The one-dimensional soft-Coulomb model of [H–He–H]⁺

Three electrons on a continuous line repel by w(r) = 1/√(r² + 0.5625), in atomic units. Fixed nuclei of charges 1, 2 and 1 at x = −2.75, −1.25 and 2.75 attract each with v(x) = −1/√((x + 2.75)² + 0.5625) − 2/√((x + 1.25)² + 0.5625) − 1/√((x − 2.75)² + 0.5625). E is the lowest doublet. Nuclear repulsion is not included.

Bounds, including those on v, orbital energies and Onsager's cost, are rounded outwards (lower ones down, upper ones up). Gaps and the percentage recovered come from the printed numbers.

Cutting the line at ±10 with Neumann conditions can only lower E, and v ≥ −0.444 outside. With one, two or three electrons out there, their repulsion dropped and the rest bounded as below, the energy is at least −4.785 − 0.444 = −5.229, −2.846 − 2 × 0.444 = −3.734 or −3 × 0.444 = −1.332. So a lower bound for |x| < 10 holds on the whole line, up to −5.229.

At the nuclei, v(−2.75) = −4/3 − 2/√2.8125 − 1/√30.8125 = −2.706, v(−1.25) = −1/√2.8125 − 8/3 − 1/√16.5625 = −3.509 and v(2.75) = −1/√30.8125 − 2/√16.5625 − 4/3 = −2.005. Inside the cuts, orbitals 1 to 5 have energies of at least −2.846, −1.939, −1.582, −1.239, −0.886. Dropping w gives E ≥ −2 × 2.846 − 1.939 = −7.631.

Onsager: w is positive definite, so the three electrons with countercharges 0.7, 1.3 and 0.6 at −2.75, −1.25 and 2.75 have energy ≥ 0, self-terms included. In place of their repulsion, v becomes −0.3/√((x + 2.75)² + 0.5625) − 0.7/√((x + 1.25)² + 0.5625) − 0.4/√((x − 2.75)² + 0.5625), at a cost of ½(3 + 0.7² + 1.3² + 0.6²)w(0) + 0.91w(1.5) + 0.78w(4) + 0.42w(5.5) ≤ 4.504. The new levels inside the cuts give E ≥ −2 × 0.869 − 0.535 − 4.504 = −6.777, recovering 48% of w's effect (about 1.79).

A preliminary trial state gives E ≤ −5.84. Bazley's inequality w ≥ P[P(w + c)⁻¹P]⁻¹P − c holds for any projection P and shift c > 0. If P keeps the orbital products with energy under the cutoff −5.84 + 3c, all others stay at or above −5.84, and a finite matrix gives the bound. Projected singly, the pairs in the orbitals (1,1,2), even or odd under exchange, would trade means for harmonic means:
pair | number | ⟨w⟩ | 1/⟨1/(w + 0.2)⟩ − 0.2
(1,1) even | 1 | 0.954 | 0.869
(1,2) odd | 1.5 | 0.718 − 0.143 ≈ 0.575 | 0.520
(1,2) even | 0.5 | 0.718 + 0.143 ≈ 0.861 | 0.750
First order is about −7.631 + 0.954 + 1.5 × 0.575 + 0.5 × 0.861 ≈ −5.384. The cutoff −5.24 keeps 29 doublets and gives −5.868. The best trial state's main configurations in the first eight orbitals have these uncertified weights.
orbitals | energy | in that matrix's lowest state | in the best trial state
(1,1,3) | −2 × 2.846 − 1.582 = −7.274 | 0.7650 | 0.7584
(1,1,2) | −2 × 2.846 − 1.939 = −7.631 | 0.1127 | 0.1093
(1,1,4) | −2 × 2.846 − 1.239 = −6.931 | 0.0846 | 0.0838
(1,2,3) | −2.846 − 1.939 − 1.582 = −6.367 | 0.0167 | 0.0181
(1,3,4) | −2.846 − 1.582 − 1.239 = −5.667 | 0.0061 | 0.0090
(2,2,3) | −2 × 1.939 − 1.582 = −5.460 | 0.0054 | 0.0074
(1,1,5) | −2 × 2.846 − 0.886 = −6.578 | 0.0059 | 0.0058
all others | – | 0.0036 | 0.0082

Rayleigh–Ritz with walls at ±10 gives upper bounds, and gaps are relative to w's effect, 1.79.
c | cutoff | Neumann states | lower | upper | gap | time
0.2 | −5.24 | 29 | −5.868 | −5.836 | 1.8% | 50 ms
0.5 | −4.34 | 78 | −5.855 | −5.842 | 0.73% | 70 ms
1 | −2.84 | 269 | −5.8488 | −5.8449 | 0.22% | 0.12 s
2 | 0.16 | 1199 | −5.84656 | −5.84579 | 0.043% | 1.0 s
So −5.84656 ≤ E ≤ −5.84579. The trial state has ⟨Σw⟩ ≈ 1.37 and largest natural occupations 1.975, 0.999, 0.023, 0.002, with 0.67, 1.37 and 0.96 electrons nearest to x = −2.75, −1.25 and 2.75.

Moving the three nuclei gives:
spacings | nuclear repulsion | that plus E
0.5, 3 | 2w(0.5) + 2w(3) + w(3.5) = 3.1449 | [−3.5541, −3.5514]
1, 3.5 | 2w(1) + 2w(3.5) + w(4.5) = 2.3779 | [−3.8986, −3.8964]
1.5, 4 | 2w(1.5) + 2w(4) + w(5.5) = 1.864157 | [−3.98241, −3.98163]
2, 4.5 | 2w(2) + 2w(4.5) + w(6.5) = 1.5276 | [−3.9526, −3.9493]
3, 5.5 | 2w(3) + 2w(5.5) + w(8.5) = 1.1243 | [−3.8394, −3.8363]
So along this path the total has a local minimum between (1, 3.5) and (2, 4.5).